A few dressed operators in place of all of T1 and T2: 7 electrons in 7 orbitals of CuB⁺ at 3.10 Å

CuB⁺, with its nuclei 3.10 Å apart along z. We keep 7 electrons in 7 localized ROHF/def2-SVP orbitals of the doublet, and freeze the other 26. Filled in the mean field: 1 = dz²(Cu), 2 = s(B), 3 = dyz(Cu). Half filled: 4 = pz(B). Empty: 5 = px(B), 6 = py(B), 7 = s(Cu).

H = Σ h_pq E_pq + ½ Σ (pq|rs)(E_pq E_rs − δ_qr E_ps), where E_pq = a_p†a_q + b_p†b_q, and a and b annihilate up and down electrons. Our bounds are for this finite model, defined by these rounded integrals, with h_pq = h_qp, (pq|rs) = (qp|rs) = (rs|pq) and all others zero. Repulsion integrals under 2 were replaced by their mean field. All energies are in millihartree.
h11 = −4245, h22 = −2254, h33 = −4245, h44 = −2024, h55 = −1949, h66 = −1950, h77 = −2162, h12 = 8, h14 = −40, h17 = −74, h24 = 138, h27 = 15, h36 = 34, h47 = 103
(11|11) = 1019, (11|22) = 188, (11|33) = 966, (11|44) = 194, (11|55) = 167, (11|66) = 167, (11|77) = 358, (22|22) = 454, (22|33) = 187, (22|44) = 410, (22|55) = 445, (22|66) = 445, (22|77) = 207, (33|33) = 1021, (33|44) = 193, (33|55) = 166, (33|66) = 166, (33|77) = 358, (44|44) = 428, (44|55) = 403, (44|66) = 403, (44|77) = 202, (55|55) = 481, (55|66) = 431, (55|77) = 191, (66|66) = 481, (66|77) = 191, (77|77) = 272
(13|13) = 27, (14|14) = 2, (17|17) = 7, (24|24) = 82, (25|25) = 91, (26|26) = 91, (27|27) = 18, (37|37) = 6, (45|45) = 25, (46|46) = 25, (47|47) = 32, (56|56) = 25, (57|57) = 4, (67|67) = 4
(11|12) = −9, (11|14) = 21, (11|17) = 26, (11|24) = −43, (11|27) = 17, (11|36) = −13, (11|47) = −55, (22|12) = 4, (22|14) = −8, (22|24) = −4, (22|27) = −49, (22|36) = 3, (22|47) = 67, (33|12) = −8, (33|14) = 20, (33|17) = 24, (33|24) = −43, (33|27) = 17, (33|36) = −14, (33|47) = −55, (44|12) = 3, (44|14) = −8, (44|24) = 38, (44|27) = −25, (44|36) = 2, (44|47) = 67, (55|12) = 2, (55|14) = −7, (55|24) = 24, (55|27) = −43, (55|36) = 3, (55|47) = 67, (66|12) = 2, (66|14) = −7, (66|24) = 24, (66|27) = −43, (66|36) = 3, (66|47) = 67, (77|14) = 3, (77|17) = 3, (77|24) = −30, (77|36) = −2, (77|47) = −20
(12|24) = −3, (13|37) = 2, (14|47) = −3, (17|24) = −2, (24|27) = 18, (24|47) = 16, (25|45) = 15, (25|57) = −12, (26|46) = 15, (26|67) = −12, (27|47) = −14, (34|37) = −2, (45|57) = 5, (46|67) = 5

Can we bound the energy E of the lowest doublet to within 1.5 with a few well-chosen sums of cubic operators? The variational 2-RDM (two-electron reduced density matrix) lower bound, or bootstrap, is a semidefinite program. Its unknowns are the one- and two-body moments (expectation values), and it minimizes ⟨H⟩ under conditions that the true state meets. The moments that it finds, the minimizer, need not be those of any state. They can be taken real, and averaged over spin rotations and the changes of orbitals' signs that leave H unchanged. For an open shell, averaging over rotations makes the program smaller but the bound weaker. We start with the sum rules ⟨N⟩ = 7, ⟨E_pq N⟩ = 7⟨E_pq⟩ and ⟨S²⟩ = ¾, and with ⟨O†O⟩ ≥ 0 for every O that removes two electrons (the P condition), adds two (Q) or moves one (G). The three-index conditions T1 and T2 are large, so we impose them only on a few chosen operators, such as eigenvectors of their matrices at the current minimizer. Each can give a separate inequality, or a row of a small matrix, which covers their combinations too. At each step we try further conditions, shortlist them by their results, and from that list keep the cheapest that meets the target, or else the cheapest that gains at least nine tenths as much as the best.

For orbital 1, say, α1 = a1†a1, β1 = b1†b1, α1′ = 1 − α1, n1 = E11, m1 = 2 − n1, q1 = n1 − 1, S1 is its spin, and z1 and s1 project on zero and single occupation. A configuration lists the number of electrons in each orbital. The upper bound comes from a truncated configuration-interaction (CI) trial state, here CI in the configurations 2221000, 2021020, 2021200, 2220001, 2121001, 2120020, 2120200, 2022001, 2122000, 1221001, 2021002 and 2120002, at −14230.96. Its main configurations, with their weights rounded down, are 2221000 93.9%, 2021020 2.4%, 2021200 2.4%, 2121001 0.26%, 2220001 0.23%, 2120020 0.21%. We build several such states with the help of full CI, which is affordable here, and pick one with a small error. Full CI also guides the search, by showing how much is left to gain. Numbers are computed in floating point unless they are called proved. Proved bounds are rounded outwards. Unproved energies and gains can be off by 1 in their last digit, as we round them so that they add up. Working uses the printed numbers, an expectation value given without working uses the unrounded moments, and a 0 may be a small number rounded.

Step 1. P, Q and G give −14241.03, which leaves a gap of 10.07. We show a few of the moments, rounded, in units of 10⁻⁴. We mostly pick ones that differ a lot from the trial state's, or that a test below depends on.
moment | meaning | trial state | minimizer
n7 | electrons in s(Cu) | 74 | 477
q4 | excess electrons in pz(B) | −48 | −575
s4 | pz(B) singly occupied | 9911 | 9163
z2 | s(B) empty | 500 | 764
S2·S4 | spin correlation of s(B) and pz(B) | −5 | 219
E52² | a pair from s(B) to px(B) | −3015 | −3580
E62² | a pair from s(B) to py(B) | −3027 | −3568
Against the trial state, the minimizer changes the terms of H that move no electrons by +17.5. Among the others, it saves most on moving a pair from s(B) to px(B) (−5.1), then a pair from s(B) to py(B) (−4.9), then an electron from s(B) to s(Cu) (−3.7).

Erdahl's T1 condition is ⟨O†O + OO†⟩ ≥ 0 for any sum O of products of three annihilators. The three-body terms cancel. T2 is like T1, but for products of a creator followed by two annihilators.
We count one eigenvector for each spin multiplet, and mark the quartets with a star. T1's lowest eigenvalues are −158, −155, −93, −58, −51, −44, −43, −39*, −21, −19*, −15*. T2's lowest eigenvalues are −453, −199, −129, −125*, −101, −99, −94, −93, −89, −88, −86*. The lowest eigenvector of T2 begins 0.79 a2†a4b2 − 0.40 a2†b4a2 + 0.38 b2†b4b2 − 0.14 a2†b4a4 + 0.09 a4†b4a4. These terms carry 96% of its weight, and on their own give ⟨O†O + OO†⟩ = −288.

To find the numbered tests, we scan thousands of simple three-index inequalities at the minimizer, and pick a few that it breaks, favouring short ones with a large estimated gain.

T2′ extends T2 by letting each of its two squares add its own single annihilators, on any of the same orbitals, to O.
(1) This tests the amplitude for moving an electron from s(B) to pz(B) with the T2′ operators u = b2†a2b4, v = b2†a4b4 and w = α2′a4, writing (u,v) for ⟨u†v + vu†⟩.
(u,u) = ⟨α2β2′β4 + α2′β2β4′⟩ = ⟨α2′ − α2′β2′ − α2′β4 + β2′β4⟩ = 822 − 764 − 423 + 277 = −88, which is already impossible
(v,v) = ⟨β2′α4β4 + β2α4′β4′⟩ = ⟨1 − β2′ − α4 − β4 + β2′α4 + β2′β4 + α4β4⟩ = 10000 − 822 − 4712 − 4712 + 423 + 277 + 131 = 585
(w,w) = ⟨α2′α4 + α2′α4′⟩ = ⟨α2′⟩ = 822
(u,v) = ⟨−a4†a2 + a4†a2β2′ + a4†a2β4⟩ = −120 + (−131) + 24 = −227
(u,w) = ⟨−a2†b4†b2a4⟩ = 146
(v,w) = ⟨−b4†b2α2′⟩ = 131
For O = 7u + 2v − w, (O,O) = 49(−88) + 4(585) + 822 + 28(−227) − 14(146) − 4(131) = −10074, which is impossible. The trial state gives 2097.

Three sets in braces give the orbitals for each of O's three factors. Eigenvectors halfway to the trial state are taken at the mean of its moments and the minimizer's.
A condition's cost is its number of Lagrange multipliers: one for an equation or inequality, and r(r + 1)/2 for each spin block with r rows, which makes 3724 for P, Q and G. Its gain is the rise in the bound when we add it and solve again.
To search for good orbitals for a type of condition, we estimate the gains of many choices, solve with up to three of the most promising, and list the best. Other candidates may just take the orbitals of a numbered test. In all we solve with 13 conditions, and list 11.
condition | cost | gain
lowest T1 eigenvector | 1 | 0.33
lowest T2 eigenvector | 1 | 2.50
(1) with any coefficients | 6 | 1.27
9 lowest T1 eigenvectors as separate inequalities | 9 | 1.14
9 lowest T2 eigenvectors as separate inequalities | 9 | 3.55
16 lowest T1 eigenvectors as separate inequalities | 16 | 1.21
9 lowest T2 eigenvectors halfway to the trial state as one matrix | 31 | 5.34
9 lowest T1 eigenvectors as one matrix | 37 | 1.47
9 lowest T2 eigenvectors as one matrix | 37 | 3.83
T2 on {2}†{2,4,7}{2,4,7} | 51 | 2.51
T2′ on the commutators [H, a_p] | 231 | 0.00
We keep the 9 lowest T2 eigenvectors halfway to the trial state as one matrix, and the gap falls to 4.73.

Step 2.
moment | meaning | trial state | minimizer
q4 | excess electrons in pz(B) | −48 | −844
s4 | pz(B) singly occupied | 9911 | 8984
z2 | s(B) empty | 500 | 590
E74 | an electron from pz(B) to s(Cu) | −500 | −1024
E42n7 | an electron from s(B) to pz(B), times electrons in s(Cu) | 13 | 226

T1's lowest eigenvalues are −59, −23, −23, −20, −17*, −15, −13, −12*, −1.6, −1.1, −0.8*. T2's lowest eigenvalues are −135, −71*, −65, −50, −41, −40, −36, −32, −19, −18, −16*. The lowest eigenvector of T2 begins 0.44 a2†a4b2 + 0.43 a2†a7b2 + 0.41 a2†b2a2 + 0.26 b2†b4b2 + 0.23 b2†b7b2. These terms carry 67% of its weight, and on their own give ⟨O†O + OO†⟩ = 2562, so the small terms are what makes it negative.

(2) This tests the amplitude for moving an electron from s(B) to pz(B) with the T2 operators u = b2†a2a7, v = b2†a2a4 and w = b4†a2a7.
(u,u) = ⟨α2β2′α7 + α2′β2α7′⟩ = ⟨α2′ − α2′β2′ − α2′α7 + β2′α7⟩ = 662 − 590 − 80 + 77 = 69
(v,v) = ⟨α2β2′α4 + α2′β2α4′⟩ = ⟨α2′ − α2′β2′ − α2′α4 + β2′α4⟩ = 662 − 590 − 260 + 224 = 36
(w,w) = ⟨α2β4′α7 + α2′β4α7′⟩ = ⟨α7 + α2′β4 − α2′α7 − β4α7⟩ = 270 + 224 − 80 − 93 = 321
(u,v) = ⟨−a7†a4α2′ + a7†a4β2′⟩ = −(−23) + 27 = 50
(u,w) = ⟨b4†b2α2′ − b4†b2α7⟩ = −94 − 66 = −160
(v,w) = ⟨−a7†b2†b4a4⟩ = −13
For O = 2u − v + w, (O,O) = 4(69) + 36 + 321 − 4(50) + 4(−160) − 2(−13) = −181, which is impossible. The trial state gives 114. Mixing in 181/295 ≈ 61% of the trial state would repair it, so alone it can close at most that much of the gap.

We solve with 11 conditions, and list 10.
condition | cost | gain
lowest T1 eigenvector | 1 | 0.23
(2) alone | 1 | 0.11
9 lowest T1 eigenvectors as separate inequalities | 9 | 0.67
9 lowest T2 eigenvectors as separate inequalities | 9 | 0.84
8 lowest T1 eigenvectors halfway to the trial state as one matrix | 21 | 0.61
9 lowest T1 eigenvectors as one matrix | 31 | 0.68
9 lowest T2 eigenvectors as one matrix | 37 | 0.95
18 lowest T2 eigenvectors as one matrix | 115 | 1.03
9 lowest T2 eigenvectors in one matrix with those kept | 126 | 1.28
T2 on {2,4}†{2,7}{2,4,7} | 157 | 0.54
We keep the 9 lowest T2 eigenvectors in one matrix with those kept, and the gap falls to 3.45.

Step 3.
moment | meaning | trial state | minimizer
q4 | excess electrons in pz(B) | −48 | −646
s4 | pz(B) singly occupied | 9911 | 9215
q4n7 | excess electrons in pz(B) times electrons in s(Cu) | −17 | −166
S4·S7 | spin correlation of pz(B) and s(Cu) | −20 | −82
E74 | an electron from pz(B) to s(Cu) | −500 | −742

T1's lowest eigenvalues are −32, −13, −13*, −8.1, −7.9*, −6.6*, −6.4, −3.4, −1.3, −0.9, −0.6. T2's lowest eigenvalues are −56, −38, −25, −23*, −22, −20, −20, −18, −18, −14*, −14. The lowest eigenvector of T2 begins 0.65 a2†b2a2 + 0.23 a6†a6b2 + 0.23 b4†b4b2 + 0.22 b6†b6b2 + 0.22 a4†a4b2. These terms carry 63% of its weight, and on their own give ⟨O†O + OO†⟩ = 1916.

(3) This tests a diagonal element of T1 on dz²(Cu), pz(B) and s(Cu), with u = a1a4a7.
(u,u) = ⟨α1α4α7 + α1′α4′α7′⟩ = ⟨α1′ − α1′α4 − α1′α7 + α4α7⟩ = 15 − 11 − 13 + 3 = −6, which is impossible. The trial state gives 7.5.

condition | cost | gain
lowest T1 eigenvector | 1 | 0.10
T1 on {1}{4}{7} | 4 | 0.03
4 lowest T1 eigenvectors halfway to the trial state as one matrix | 6 | 0.29
9 lowest T1 eigenvectors as separate inequalities | 9 | 0.32
9 lowest T2 eigenvectors as separate inequalities | 9 | 0.29
18 lowest T2 eigenvectors as separate inequalities | 18 | 0.30
9 lowest T1 eigenvectors as one matrix | 27 | 0.36
9 lowest T2 eigenvectors as one matrix | 37 | 0.34
T2 on {2,4,7}†{3}{2,4,7} | 216 | 0.05
9 lowest T2 eigenvectors in one matrix with those kept | 286 | 0.78
We keep the 9 lowest T2 eigenvectors in one matrix with those kept, and the gap falls to 2.67.

Step 4.
moment | meaning | trial state | minimizer
q4 | excess electrons in pz(B) | −48 | −572
s4 | pz(B) singly occupied | 9911 | 9350
m1n7 | holes in dz²(Cu) times electrons in s(Cu) | 2 | 97
E42 | an electron from s(B) to pz(B) | 171 | 179
E74m1 | an electron from pz(B) to s(Cu), times holes in dz²(Cu) | 0 | −35
Against the trial state, the minimizer changes the terms of H that move no electrons by +4.28. Among the others, it saves most on moving an electron from s(B) to pz(B) (−1.70), then an electron from pz(B) to s(Cu) (−1.65), then a pair from s(B) to pz(B) (−1.43).

T1's lowest eigenvalues are −26, −12*, −11*, −9.0*, −4.1, −2.9*, −2.8, −1.6, −0.8, −0.5, −0.4. T2's lowest eigenvalues are −28, −27*, −23, −20, −17, −16, −15, −11, −11, −9.6, −8.7. The lowest eigenvector of T2 begins 0.63 a2†b2a2 + 0.45 a1†b2a2 − 0.28 a1†b2a1 − 0.24 b1†b2b1 + 0.15 b4†b4b2. These terms carry 76% of its weight, and on their own give ⟨O†O + OO†⟩ = 341.

(4) This tests the amplitude for moving an electron from pz(B) to s(Cu) with the T1 operators u = a1a7b7, v = a1b4a7 and w = a1b2a4.
(u,u) = ⟨α1α7β7 + α1′α7′β7′⟩ = ⟨α1′ − α1′α7 − α1′β7 + α7β7⟩ = 31 − 25 − 24 + 19 = 1
(v,v) = ⟨α1β4α7 + α1′β4′α7′⟩ = ⟨α1′ − α1′β4 − α1′α7 + β4α7⟩ = 31 − 9 − 25 + 55 = 52
(w,w) = ⟨α1β2α4 + α1′β2′α4′⟩ = ⟨α4 + α1′β2′ − α1′α4 − β2′α4⟩ = 4714 + 20 − 19 − 246 = 4469
(u,v) = ⟨b7†b4α1′ − b7†b4α7⟩ = −10 − 9 = −19
(u,w) = ⟨−a7†b7†b2a4⟩ = −80
(v,w) = ⟨a7†b4†b2a4⟩ = −257
For O = 20u + 10v + w, (O,O) = 400(1) + 100(52) + 4469 + 400(−19) + 40(−80) + 20(−257) = −5871, which is impossible. The trial state gives 3362.

condition | cost | gain
lowest T1 eigenvector | 1 | 0.17
(4) with any coefficients | 6 | 0.04
9 lowest T1 eigenvectors as separate inequalities | 9 | 0.28
9 lowest T2 eigenvectors as separate inequalities | 9 | 0.14
6 lowest T1 eigenvectors halfway to the trial state as one matrix | 13 | 0.27
9 lowest T1 eigenvectors as one matrix | 25 | 0.29
9 lowest T2 eigenvectors as one matrix | 37 | 0.18
9 lowest T2 eigenvectors halfway to the trial state as one matrix | 37 | 0.17
T1 on {1}{2,7}{2,4,7} | 42 | 0.17
9 lowest T2 eigenvectors in one matrix with those kept | 511 | 0.44
We keep the 9 lowest T2 eigenvectors in one matrix with those kept, and the gap falls to 2.23.

Step 5.
moment | meaning | trial state | minimizer
q4 | excess electrons in pz(B) | −48 | −604
s4 | pz(B) singly occupied | 9911 | 9298
m3n7 | holes in dyz(Cu) times electrons in s(Cu) | 0 | 71
S6·S7 | spin correlation of py(B) and s(Cu) | 0 | −45
E42² | a pair from s(B) to pz(B) | −32 | −246

T1's lowest eigenvalues are −21, −14*, −12, −8.2*, −4.1*, −3.3, −2.5*, −2.1, −0.3, −0.1. T2's lowest eigenvalues are −19, −18, −17, −16, −14*, −12*, −11, −11, −11, −9.5, −6.5. The lowest eigenvector of T1 begins 0.85 b7a7b3 + 0.35 a7b4b3 − 0.31 b7a4b3 − 0.14 b7b3a2 + 0.13 a7b3b2. These terms carry 98% of its weight, and on their own give ⟨O†O + OO†⟩ = 1.

(5) This tests the spins and occupations of dyz(Cu), py(B) and s(Cu) with the T1 operators u = a3a6b7, v = a3b6a7 and w = b3a6a7.
(u,u) = ⟨α3α6β7 + α3′α6′β7′⟩ = ⟨α3′ − α3′α6 − α3′β7 + α6β7⟩ = 23 − 19 − 18 + 30 = 16
(v,v) = ⟨α3β6α7 + α3′β6′α7′⟩ = ⟨α3′ − α3′β6 − α3′α7 + β6α7⟩ = 23 − 2 − 17 + 30 = 34
(w,w) = ⟨β3α6α7 + β3′α6′α7′⟩ = ⟨β3′ − β3′α6 − β3′α7 + α6α7⟩ = 23 − 2 − 18 + 0 = 3
(u,v) = ⟨−a6†b7†b6a7⟩ = −30
(u,w) = ⟨−a3†b7†b3a7⟩ = 1
(v,w) = ⟨−a3†b6†b3a6⟩ = −17
For O = u + v + w, (O,O) = 16 + 34 + 3 + 2(−30) + 2(1) + 2(−17) = −39, which is impossible. The trial state gives 0.

condition | cost | gain
lowest T1 eigenvector | 1 | 0.13
lowest T2 eigenvector | 1 | 0.07
(5) alone | 1 | 0.01
4 lowest T1 eigenvectors halfway to the trial state as one matrix | 6 | 0.17
9 lowest T1 eigenvectors as separate inequalities | 9 | 0.19
9 lowest T2 eigenvectors as separate inequalities | 9 | 0.12
9 lowest T1 eigenvectors as one matrix | 25 | 0.19
9 lowest T2 eigenvectors as one matrix | 31 | 0.12
T2 on {2,4}†{2,3}{3,7} | 126 | 0.00
9 lowest T2 eigenvectors in one matrix with those kept | 769 | 0.24
We keep the 9 lowest T2 eigenvectors in one matrix with those kept, and the gap falls to 1.99.

Step 6.
moment | meaning | trial state | minimizer
q4 | excess electrons in pz(B) | −48 | −417
s4 | pz(B) singly occupied | 9911 | 9432
m3n7 | holes in dyz(Cu) times electrons in s(Cu) | 0 | 79
E74 | an electron from pz(B) to s(Cu) | −500 | −757
E74n7 | an electron from pz(B) to s(Cu), times electrons in s(Cu) | −3 | 30

T1's lowest eigenvalues are −24, −23, −10, −7.3*, −3.6*, −3.5*, −3.0, −1.0, −0.1. T2's lowest eigenvalues are −28, −21, −17, −12, −9.3, −8.5, −8.0, −7.5*, −7.3, −6.2, −5.0. The lowest eigenvector of T2 begins 0.55 a5†a6b4 − 0.50 a5†b6a4 − 0.43 b6†b5b4 − 0.39 a6†b5a4 + 0.17 a5†a7b6. These terms carry 92% of its weight, and on their own give ⟨O†O + OO†⟩ = −12.

(6) This tests the amplitude for moving an electron from pz(B) to s(Cu) with the T1 operators u = a3a7b7, v = a3a4b7 and w = a2a3b4.
(u,u) = ⟨α3α7β7 + α3′α7′β7′⟩ = ⟨α3′ − α3′α7 − α3′β7 + α7β7⟩ = 26 − 19 − 21 + 23 = 9
(v,v) = ⟨α3α4β7 + α3′α4′β7′⟩ = ⟨α3′ − α3′α4 − α3′β7 + α4β7⟩ = 26 − 9 − 21 + 54 = 50
(w,w) = ⟨α2α3β4 + α2′α3′β4′⟩ = ⟨β4 + α2′α3′ − α2′β4 − α3′β4⟩ = 4791 + 9 − 259 − 6 = 4535
(u,v) = ⟨−a7†a4α3′ + a7†a4β7⟩ = −(−10) + 15 = 25
(u,w) = ⟨−a7†b7†b4a2⟩ = −60
(v,w) = ⟨−a4†b7†b4a2⟩ = 281
For O = 18u − 12v + w, (O,O) = 324(9) + 144(50) + 4535 − 432(25) + 36(−60) − 24(281) = −5053, which is impossible. The trial state gives 3323. So alone it can close at most 5053/8376 ≈ 60% of the gap.

condition | cost | gain
lowest T1 eigenvector | 1 | 0.00
(6) alone | 1 | 0.03
9 lowest T1 eigenvectors as separate inequalities | 9 | 0.17
9 lowest T2 eigenvectors as separate inequalities | 9 | 0.17
9 lowest T1 eigenvectors as one matrix | 27 | 0.19
9 lowest T2 eigenvectors as one matrix | 37 | 0.21
T2 on {5,6}†{4}{5,6} | 46 | 0.00
17 lowest T2 eigenvectors as one matrix | 111 | 0.23
9 lowest T2 eigenvectors in one matrix with those kept | 1117 | 0.37
We keep the 9 lowest T2 eigenvectors in one matrix with those kept, and the gap falls to 1.62.

We stop here, at our limit of six steps.

These six additions cost 2840, and fall short of the target. Leaving out each addition in turn would lose 0.00, 0.00, 0.00, 0.00, 0.00 and 0.37. For comparison, P, Q and G would leave 7.31 with all of T1 at a cost of 6958, or 0.42 with all of T2′ at a cost of 74781.

For the member of the multiplet with Sz = S, which S₊ annihilates, instead of the average over rotations, P, Q and G alone would cost 10675 and leave an energy gap of 2.49.

For the conditions that we kept, the Lagrange multipliers write H as a constant plus terms with nonnegative expectation values (a sum-of-squares certificate, too long to print). Rounding them and the trial state, checking in exact arithmetic and rounding the result outwards proves −14232.58 ≤ E ≤ −14230.96.
Evaluating the certificate in the trial state shows where the remaining gap is, rounded so as to add up: 0.11 in P, 0.12 in Q, 0.13 in G, 0.04 in step 5's addition and 1.22 in step 6's addition. The other conditions have under 0.01 each. Full CI gives −14231.26, so 0.30 of the gap is the trial state's own error.